BH⁵⁺ at a bond length of 0.8, lowest π state: a short moment bootstrap, with its complete proof

An electron moves around two fixed nuclei on the z axis: A, of charge 5, at z = −0.4, and B, of charge 1, at z = 0.4. The boron nucleus is A, not B. The electron's distances are a from A and b from B. E is the lowest level with angular momentum 1 about the z axis. In atomic units, without the constant Coulomb energy between A and B,
  H = −∇²/2 + V, with V = −5/a − 1/b.
A large variational calculation gives a computed E, which guides the searches but is not used in the proofs. The task is to bound E from both sides without a basis set, by a proof that can be checked by hand.

Use the prolate spheroidal coordinates λ = 5(a + b)/4 and μ = 5(a − b)/4, and let p = λ² − μ², so that λ ≥ 1, −1 ≤ μ ≤ 1 and V = 10μ/p − 15λ/p. The lowest state is unique and has no nodes beyond those that its symmetry forces, so it is χ times a function of λ and μ, where χ = x + iy. As ∇²χ = 0, ∇²(χf) = χΔf, where Δf = ∇²f + 2∇χ·∇f/χ. Then
  |∇λ|² = 25(λ² − 1)/(4p), |∇μ|² = 25(1 − μ²)/(4p), ∇λ·∇μ = 0, Δλ = 25λ/p, Δμ = −25μ/p.

Let ψ be the lowest state, ⟨X⟩ the mean of X with weight |ψ|², and g = ∇ ln(ψ/χ). For any function f, ⟨f(H − E)⟩ = 0, which after integrating by parts reads
  ⟨f|g|²/2 + f(V − E) − Δf/4⟩ = 0.
For any vector field Y, integrating by parts gives
  ⟨Y·g + div Y/2⟩ = 0,
where div includes the weight |χ|², so that div(h∇v) = ∇h·∇v + hΔv. Here Y and ∇f must stay bounded near the charges, have no jumps, and grow at most like a power, so that no boundary term is left. The bootstrap keeps a few of these identities, forgets that they come from a wave function, and allows any probability distribution of the configuration and of g that satisfies them. The bound is the lowest energy of any allowed distribution. An identity that this distribution already satisfies can't improve it alone. One that it violates may not either, if other distributions tie with it. To prove a bound, add the identities with multipliers, so that f and Y become sums. Completing the square in g gives
  ⟨f(V − E) − Δf/4 + div Y/2 − |Y|²/(2f)⟩ ≤ 0, provided that f ≥ 0.
So if the function in these brackets is nowhere negative with E₀ in place of E, then (E − E₀)⟨f⟩ ≥ 0, and E ≥ E₀. “Proved” means that this was verified rigorously for all configurations by Bernstein subdivision. Proved bounds are rounded outwards, the window comes from the printed bounds, and its percentage is rounded up. Limits are for ε → 0⁺, and a vanishing probability can still add to a mean that is large there. The distributions are rounded, so they meet even the kept identities only to within about 3% of their terms.

Each round scans a list of 13 simple identities for single additions, taking each f with its matching Y. It also looks for groups, by adding all the identities up to some degree and, if they gain, dropping the least useful in turn. It sets aside additions that gain too little, are numerically doubtful, or would bring more than 6 new identities or 12 in all. Of the rest it keeps the one with the largest estimate of ln(old gap/new gap)/(n + 1), even if another has a better bound. Here n is the number of identities added, and the gap is to the computed E. Any other additions shown are picked afterwards, and only if their bounds are worse and don't nearly tie. The tests on the distributions also come afterwards, and play no part in the choice.

Start with (1) and (2):
  (1) f = 1: ⟨|g|²⟩/2 + 10⟨μ/p⟩ − 15⟨λ/p⟩ − E = 0.
  (2) Y = ∇λ: ⟨∇λ·g⟩ + 25⟨λ/p⟩/2 = 0.
With f = 1 and Y = 2∇λ, E ≥ −12.5 is proved.
The allowed distribution with the lowest energy is about this one (computed), which no wave function has:
  probability 1 at λ = 1/ε + 1, μ = 0 (far away, in the midplane), with g = −2∇λ
  probability 2ε at λ = 1, μ = ε − 1 (at A), with g = −2∇λ

Round 1. Some of the candidate identities, tested on this distribution with E = −12.5:
  (3) Y = ∇μ: ⟨∇μ·g⟩ − 25⟨μ/p⟩/2 = 0.
    Here the left side is 0 + 12.5 ≈ 12.5.
  (4) Y = μ∇μ: ⟨μ∇μ·g⟩ + 25⟨1/p⟩/8 − 125⟨μ²/p⟩/8 = 0.
    Here the left side is 0 + 3.1 − 15.6 ≈ −12.5.
  (5) f = λ: ⟨λ|g|²⟩/2 − 25⟨λ/p⟩/4 − 15⟨λ²/p⟩ + 10⟨λμ/p⟩ − E⟨λ⟩ = 0.
    Here the left side tends to +∞.
  (6) Y = λ∇λ: ⟨λ∇λ·g⟩ + 125⟨λ²/p⟩/8 − 25⟨1/p⟩/8 = 0.
    Here the left side tends to −∞.
Adding identities to those kept so far would give (computed):
  (3): E ≥ −4.50
  (3) and (4): E ≥ −4.11
  (5) and (6): E ≥ −9.06
  (4): E ≥ −5.11
Keep (3) and (4). The optimum is near f = 1 and Y = 1.11∇λ + (0.817 − 0.134μ)∇μ.
The search goes on, and adds identities in one more round. A short proof is then sought for each round in turn, from the last back, and this is the latest round that gives one. The best bound proved along the way, by Bernstein subdivision, is E ≥ −4.095, with f = 1 and Y = 1.11∇λ + (0.83 − 0.124μ − 0.03μ²)∇μ.

For a short proof, settle for E₀ = −4.12. Try larger and larger scales for the multipliers, rounding them to whole numbers one at a time and optimizing the rest again. The shortest proof found has f = 60 and Y = 67∇λ + (49 − 8μ)∇μ. Then
  Δf = 0
  div Y = −25(2 − 67λ + 49μ − 10μ²)/p
  |Y|² = 112225(λ² − 1)/(4p) + 25(1 − μ²)(49 − 8μ)²/(4p)
  U = f(V − E₀) − Δf/4 + div Y/2 = 0.1(2472p − 125(2 + 5λ + μ − 10μ²))/p
No term of f is negative, so it remains to show that 2fU ≥ |Y|². Multiply by D = 20(λ² − μ²), which is positive:
  2DU = −1000 − 2500λ − 500μ + 9888λ² − 4888μ²
  D|Y|² = −261000 − 98000μ + 561125λ² − 292125μ² + 98000μ³ − 8000μ⁴
  N = D(2fU − |Y|²) = 201000 − 150000λ + 68000μ + 32155λ² − 1155μ² − 98000μ³ + 8000μ⁴
N/(Df²) is lowest near λ = 2.4, μ = 1, so try simple squares, including some that are small there, along with factors that can't be negative in any configuration, and choose among them by linear programming:
  N = 5345(5 − 2λ)² + 22000(1 + 2μ)²(1 − μ) + 10775(2 − λ)² + 2000(1 + μ)(1 − μ²)² + 2000μ²(1 − μ)³ + 275 + 845μ²
In the final forms, every term is a product of squares and of factors that are nonnegative in the allowed ranges, so N ≥ 0 everywhere, and E ≥ −4.12.

For an upper bound, try ψ = χP exp(−S), with S = αλ and P a polynomial. With the parameters optimized (computed), a constant polynomial gives −3.6949.
For one more term in it, 10 candidates are tried. The best, and a few of those that do clearly worse, would give:
  λ³: −3.6954
  λμ²: −3.6983
  μ: −4.0163
  λ²μ²: −3.6964
  λμ: −3.9431
Keep μ.
The other nine are tried for the next term, and are listed in the same way:
  μ³: −4.0167
  λ²μ²: −4.0340
  μ⁴: −4.0464
  λ²: −4.0164
  μ²: −4.0569
Keep μ².

Take S = 10λ/9 and P = 7 − 6μ + 3μ². By the variational principle E ≤ ⟨WP² + |∇P|²/2⟩/⟨P²⟩, where ⟨X⟩ is now the mean of X with weight |χ|² exp(−2S). Here
  W = V + ΔS/2 − |∇S|²/2 = 5(125 − 36λ + 324μ − 125λ²)/(162p)
  P² = 49 − 84μ + 78μ² − 36μ³ + 9μ⁴
  |∇P|²/2 = 225(1 − 2μ + 2μ³ − μ⁴)/(2p)
The volume element times |χ|² is proportional to (1 − μ²)(λ² − 1)(λ² − μ²), with μ from −1 to 1 and λ from 1 to ∞. Every integrand is then a polynomial times exp(−kλ), and the integrals Aₙ of λⁿ exp(−kλ) obey Aₙ = A₀ + nAₙ₋₁/k.
With the exact means, ⟨P²⟩ ≈ 64.5126 and ⟨WP² + |∇P|²/2⟩ ≈ −261.684, which proves E ≤ −4.0563.

Together, −4.12 ≤ E ≤ −4.0563, a window of 0.0637. The continuum for this symmetry starts at 0, so the state is bound, and the window is at most 1.6% of its binding energy.